Certified bond orders and spin correlations of o-divinylbenzene in the Hubbard model

The molecule is C₁₀H₁₀, with the SMILES C=Cc1ccccc1C=C. Its 10 carbons, numbered in that order, have one π orbital each, and the 10 bonds are 1–2–…–10 and 3–8. The Hamiltonian is H = −Σ tᵢⱼhᵢⱼ + U Σ nᵢ↑nᵢ↓, where hᵢⱼ = Σσ (c†ᵢσ cⱼσ + h.c.) hops along a bond. The hopping tᵢⱼ is 1.1 on 1–2 and 9–10, 0.9 on 2–3 and 8–9, and 1 on the other bonds, with U = 4.

Consider the lowest state of this finite lattice model with 10 π electrons and total spin S = Sᶻ = 0, or the equal mixture if there are several. We bound its expectation values of 11 local operators X, such as h₁₂, n₁↑n₁↓ and S₁·S₂. A bond's order is ⟨hᵢⱼ⟩/2.

Bounds are rounded outwards (lower ones down, upper ones up). Ratios and percentages come from the printed numbers.

The Hückel levels are ±2.210, ±1.420, ±1.417, ±0.849 and ±0.641, so 10 free electrons close a shell below a gap of 1.282. Atom by atom, the frontier orbitals are (0.45, 0.26, −0.36, −0.11, 0.29, 0.29, −0.11, −0.36, 0.26, 0.45) at −0.641 and (0.45, −0.26, −0.36, 0.11, 0.29, −0.29, −0.11, 0.36, 0.26, −0.45) at 0.641. A Lanczos vector of spin 0 over 63,504 determinants shows that the lowest singlet has ⟨H⟩ ≤ −6.0611, against −4.7036 for the best determinant found, a correlation energy of 1.3575. So that singlet's ⟨X⟩ lies between the least and greatest values over all moments that obey its ceiling on ⟨H⟩, make ⟨A†B⟩ a positive semidefinite matrix, and have ⟨A†Z⟩ = 0 for Z = Σnᵢ − 10 and the total Sᶻ and S⁺. They are also invariant under spin rotations, particle–hole conjugation and the symmetry (1↔10, 2↔9, 3↔8, 4↔7, 5↔6). A and B run over 1, cᵢσ, nᵢ, nᵢ↑nᵢ↓, cᵢ↑cᵢ↓ and the spins Sᵢ and the families below, together with adjoints, spin-rotated images and i ↔ j.

level | added | moments | ⟨H⟩ ≥ | room under the ceiling | room/correlation energy | seconds for all X
1 | nᵢ↓cᵢ↑ on the 10 atoms | 155 | −6.7928 | 0.7317 | 54% | 1.0
2 | Sᶻᵢcⱼ↑ + S⁻ᵢcⱼ↓ on the 10 bonds; Sᶻᵢcₖ↑ + S⁻ᵢcₖ↓ on the 12 pairs i, k two bonds apart | 537 | −6.2450 | 0.1839 | 14% | 5.0
3 | c†ᵢσ cⱼσ′ and cᵢσ cⱼσ′ on the 10 bonds; nᵢcⱼ↑ on the 10 bonds; c†ⱼ↓cᵢ↑cᵢ↓ on the 10 bonds | 1255 | −6.1854 | 0.1243 | 9.2% | 33
4 | stationarity conditions, ⟨[H, A†B]⟩ = 0, true of any eigenstate, for A and B of the form cᵢ↑ or nᵢ↓cᵢ↑ | 1255 | −6.1767 | 0.1156 | 8.5% | 31

Each end of each interval on ⟨X⟩ has its own verified certificate.

X | free electrons | level 1 | level 2 | level 3 | level 4 | symmetry-averaged trial state
h₁₂ | 1.856 | [0.51, 1.88] | [1.00, 1.71] | [1.075, 1.660] | [1.229, 1.468] | 1.428
h₂₃ | 0.732 | [−0.01, 1.46] | [0.22, 1.01] | [0.281, 0.919] | [0.379, 0.783] | 0.539
h₃₄ | 1.258 | [0.17, 1.63] | [0.59, 1.41] | [0.663, 1.344] | [0.770, 1.226] | 1.026
h₃₈ | 1.163 | [−0.20, 1.72] | [0.43, 1.45] | [0.534, 1.370] | [0.668, 1.220] | 0.990
h₄₅ | 1.344 | [0.23, 1.72] | [0.62, 1.46] | [0.689, 1.386] | [0.804, 1.274] | 1.061
h₁₂ − h₂₃ | 1.124 | [−0.68, 1.67] | [0.13, 1.35] | [0.264, 1.271] | [0.457, 1.085] | 0.889
n₁↑n₁↓ | 0.250 | [0.008, 0.195] | [0.040, 0.138] | [0.0463, 0.1274] | [0.0715, 0.0930] | 0.0843
n₃↑n₃↓ | 0.250 | [0.02, 0.25] | [0.068, 0.182] | [0.076, 0.172] | [0.102, 0.150] | 0.125
S₁·S₂ | −0.323 | [−0.73, 0.73] | [−0.66, −0.39] | [−0.640, −0.436] | [−0.599, −0.464] | −0.574
S₂·S₃ | −0.050 | [−0.70, 0.70] | [−0.32, 0.06] | [−0.285, 0.028] | [−0.259, 0.012] | −0.091
S₄·S₆ | 0.000 | [−0.72, 0.72] | [−0.14, 0.18] | [−0.064, 0.166] | [−0.054, 0.158] | 0.103

Level 1 proves that the interaction lowers ⟨n₁↑n₁↓⟩. Level 2 proves that bond 1–2 has a higher order than 2–3, that the interaction lowers ⟨S₁·S₂⟩ and that the interaction lowers ⟨n₃↑n₃↓⟩. No level proves that the spins on atoms 4 and 6 are ferromagnetically correlated, as in the trial state. Subtracting level 4's intervals of h₁₂ and h₂₃ would give [0.446, 1.089], 1.02 times as wide as bounding the difference itself. Stationarity narrows the intervals by 8% for S₄·S₆ up to 73% for n₁↑n₁↓.

A worse trial state raises the ceiling. At level 3 the interval for h₂₃ then grows like this:

ceiling raised by | room | interval | width/√room
0 | 0.1243 | [0.281, 0.919] | 1.8
0.1 | 0.2243 | [0.181, 1.032] | 1.8
0.4 | 0.5243 | [−0.017, 1.264] | 1.8
2 | 2.1243 | [−0.591, 1.821] | 1.7

From the first row to the third, the width goes as the room to the power 0.48, near the ½ expected if the least energy at fixed ⟨X⟩ is quadratic in ⟨X⟩.